Ground state of 7 particles with the logarithmic repulsion −ln r on an open cylinder

7 identical classical particles lie on the cylinder ρ = 1, 0 ≤ z ≤ 2 (ρ is the distance from the z axis). Each of the 21 pairs adds v = −ln r, with r the straight-line distance. Enclose the lowest energy E₀ over all configurations.

Bounds are rounded outwards (lower ones down, upper ones up). Gaps come from the printed bounds.

The tangent in r² at r = 2.16 gives v ≥ −0.27011 − 0.10717r² (rounded outwards). All points lie in a ball of squared radius 2, so Σ_pairs r² ≤ 98, and E₀ ≥ −16.18. A regular 7-gon at ρ = 1 has the distances 0.868, 1.564, 1.95. Unrounded, they give v = 0.142, −0.447, −0.668, so E₀ ≤ −6.81.

The best of 600 numerical descents (point group Cs), with its particles grouped by place on the meridian, and with distances and energies from the unrounded positions:
particles | ρ | z | azimuths φ (°) | nearest r | Σv within
4 | 1 | 0 | 0 90 179 269 | 1.4 to 1.41 | −2.77239
3 | 1 | 2 | 74 195 315 | 1.729 | −1.64788
Pairs between rows add −10.57692. The total, verified and rounded up, gives E₀ ≤ −14.9971.

Let K(x, x′) = Σ_m K_m(s, s′) cos m(φ − φ′), s being the place on the meridian. If each K_m is a positive semidefinite form in a few functions of s, then Σ_ij K, with i = j included, is a sum of squares. Subtracting it and sharing the one-body terms among the pairs gives E₀ ≥ 21 min [v − 2K(x, x′) + W(x) + W(x′)] with W = −K(x, x)/6. With functions adapted to the trial configuration above, a semidefinite program picks K at sampled positions, and the minimum is then bounded rigorously on small cells that cover all positions. Its dual, the relaxed optimum, is a pair distribution that no configuration need have. The table gives its (uncertified) particle count and mean z in zones cut midway between the rows above. Gaps are relative to 7a|v′(a)| = 7.00, with a = 1.41 the median nearest distance.
functions for m = 0, 1, … | relaxed optimum | lower bound | gap | seconds
3 1 | 3.43 at ≈0, 3.57 at 2 | −16.10 | 16% | 6.5
4 2 1 | 3.49 at ≈0, 3.51 at 2 | −15.287 | 4.1% | 6.5
5 3 3 2 | 3.5 at ≈0, 3.5 at 2 | −15.174 | 2.5% | 6.7
6 5 4 4 3 2 | 3.5 at ≈0, 3.5 at 2 | −15.170 | 2.5% | 7.3
8 7 6 6 5 5 4 3 | 3.5 at ≈0, 3.5 at 2 | −15.1669 | 2.4% | 7.3

A harmonic costs nothing on a thin ring where its own sum vanishes. On the trial's largest row, the unrounded angles give Σ_ij cos m(φ − φ′) = 0.0005, 1×10⁻⁵, 0.005, 15.98, 0.01, 0.0001, 0.03 for m = 1 to 7. Of the best kernel's gap of 0.1698 (with shares from unrounded values), 95% is the trial's Σ_ij K, led by m = 0 (88%), m = 3 (4%) and m = 6 (3%). Passing from sampled positions to whole cells loses under 1%, and the rest is pairs above the minimum.

The number n of particles with z < 1 is 4 in the trial and 3.5 in the best kernel's relaxed optimum. Once n is fixed, pairs with two, one or no particles there can have separate minima. For n = 4 a new kernel gives 6 × (−0.6310345) + 12 × (−0.7012049) + 3 × (−0.9332753) ≥ −15.0005. One more kernel is made for n = 0 to 3 together and one for n = 5 to 7 together (20 s in all), and each n takes the best bound from any kernel, the earlier ones included:
n | E, at least
0 to 1 | −13.6528
2 | −14.2503
3 to 4 | −15.0005
5 | −13.8042
6 | −12.4899
7 | −11.3174
Bounds above −14.9971 rule out all but n = 3 and 4 for a ground state. In all, −15.0005 ≤ E₀ ≤ −14.9971, a gap of 0.049% against the tangent's 17%.